Seven quantum particles joined as a network of 10 bonds: bounds from springs

Seven distinguishable particles of mass 1 move in the two-dimensional continuum at zero total momentum. They are bonded along 12, 13, 15, 16, 23, 26, 34, 36, 37, 45, and H = Σpᵢ²/2mᵢ + Σ_bonds v(r), with ħ = 1. Bound the ground-state energy E for v = √r and v = r.

Bounds are rounded outwards (lower ones down, upper ones up), and the constants in their formulas in the safe direction; error margins can move even an exact value by one in its last digit. Percentages come from the printed numbers.

If the kinetic energy is at least Σap², with each p conjugate to its bond, then E is at least the sum of the lowest levels e(a) of ap² + v. The naive split divides each particle's 1/2m equally among its bonds. Any springs kr²/2 on the bonds give a split that wastes nothing: if their ground state has ⟨r²⟩ = D on a bond, then a = kD²/2 and p = Σₗ⟨rₗ·r⟩pₗ/⟨r²⟩ (optimized Hall–Post). In the tables D, a and e are rounded down in turn, and sums count each bond of a row. For k = 1 the normal modes' z = ω² solve (z − 4)(z⁵ − 16z⁴ + 92z³ − 232z² + 254z − 98) = 0, and are 0.910, 1.33, 2.67, 4, 4.93, 6.16, so Σω = ΣD ≈ 10.44.
bonds | naive a | D | a
12, 16 | 1/8 + 1/6 = 7/24 | 0.96730 | 0.46783
13 | 1/8 + 1/10 = 9/40 | 0.89565 | 0.40109
15 | 1/8 + 1/4 = 3/8 | 1.13083 | 0.63938
23, 36 | 1/6 + 1/10 = 4/15 | 0.94849 | 0.44981
26 | 1/6 + 1/6 = 1/3 | 0.99999 | 0.49999
34 | 1/10 + 1/4 = 7/20 | 1.11076 | 0.61689
37 | 1/10 + 1/2 = 3/5 | 1.28734 | 0.82862
45 | 1/4 + 1/4 = 1/2 | 1.18677 | 0.70421

For v = √r, scaling gives e(a) ≥ 1.51575 a^(1/5). The best springs obey k ∝ 1/D^(3/4), solved by iteration (0.06 s) and rounded.
bond | naive e | e at k = 1 | tuned k | D | a | e
12 (×2) | 1.184 | 1.30210 | 0.94 | 0.99861 | 0.46869 | 1.30258
13 | 1.124 | 1.26262 | 1 | 0.92463 | 0.42747 | 1.27881
15 | 1.245 | 1.38605 | 0.79 | 1.25946 | 0.62656 | 1.38044
23 (×2) | 1.163 | 1.29191 | 0.96 | 0.97801 | 0.45912 | 1.29721
26 | 1.216 | 1.31953 | 0.92 | 1.03417 | 0.49197 | 1.31527
34 | 1.228 | 1.37616 | 0.81 | 1.23148 | 0.61419 | 1.37495
37 | 1.368 | 1.45981 | 0.68 | 1.54195 | 0.80838 | 1.45261
45 | 1.319 | 1.41308 | 0.75 | 1.35208 | 0.68554 | 1.40551
Summing over bonds gives E ≥ 12.194 (naive), 13.40527 (k = 1) and 13.40717 (tuned k). Parabolas α + 0.363 kr²/2 that touch v lie above it, so envelope theory gives Σα + Σω ≤ 8.754 + 9.687 × √0.363, and E ≤ 14.591. A Gaussian with variances sD has ⟨H⟩ ≤ 2.4216/s + 11.084 s^(1/4), so E ≤ 13.487 at s = 0.898. Write it as exp(−ρ²/4s). Any function of this hyperradius ρ sees at most −0.80720∇² + 6.0503 √ρ in 12 dimensions, the operator that reproduces those terms, so E ≤ 13.469.
Thus 13.40717 ≤ E ≤ 13.469. Relative to the best upper bound, the three splits fall short by 9.5%, 0.47% and 0.46%, and the envelope misses by 8.3%. Tuning the springs closes 3% of the gap left at k = 1.

For v = r, scaling gives e(a) ≥ 1.73721 a^(1/3). The best springs obey k ∝ 1/√D, solved by iteration (0.06 s) and rounded.
bond | naive e | e at k = 1 | tuned k | D | a | e
12 (×2) | 1.152 | 1.34859 | 0.96 | 0.98759 | 0.46816 | 1.34891
13 | 1.056 | 1.28114 | 1 | 0.91411 | 0.41779 | 1.29868
15 | 1.252 | 1.49659 | 0.87 | 1.20576 | 0.63242 | 1.49114
23 (×2) | 1.118 | 1.33105 | 0.97 | 0.96814 | 0.45458 | 1.33574
26 | 1.204 | 1.37881 | 0.95 | 1.02195 | 0.49608 | 1.37521
34 | 1.224 | 1.47884 | 0.88 | 1.18241 | 0.61516 | 1.47745
37 | 1.465 | 1.63168 | 0.8 | 1.42938 | 0.81725 | 1.62419
45 | 1.378 | 1.54556 | 0.84 | 1.28420 | 0.69265 | 1.53705
Summing over bonds gives E ≥ 12.119 (naive), 14.17190 (k = 1) and 14.17302 (tuned k). Parabolas α + 1.06 kr²/2 that touch v lie above it, so envelope theory gives Σα + Σω ≤ 5.153 + 9.972 × √1.06, and E ≤ 15.420. A Gaussian with variances sD has ⟨H⟩ ≤ 2.4928/s + 13.081 √s, so E ≤ 14.227 at s = 0.526. Functions of its hyperradius see at most −0.83094∇² + 3.8556 ρ in 12 dimensions, so E ≤ 14.214.
Thus 14.17302 ≤ E ≤ 14.214. Relative to the best upper bound, the three splits fall short by 15%, 0.30% and 0.29%, and the envelope misses by 8.5%. Tuning the springs closes 3% of the gap left at k = 1.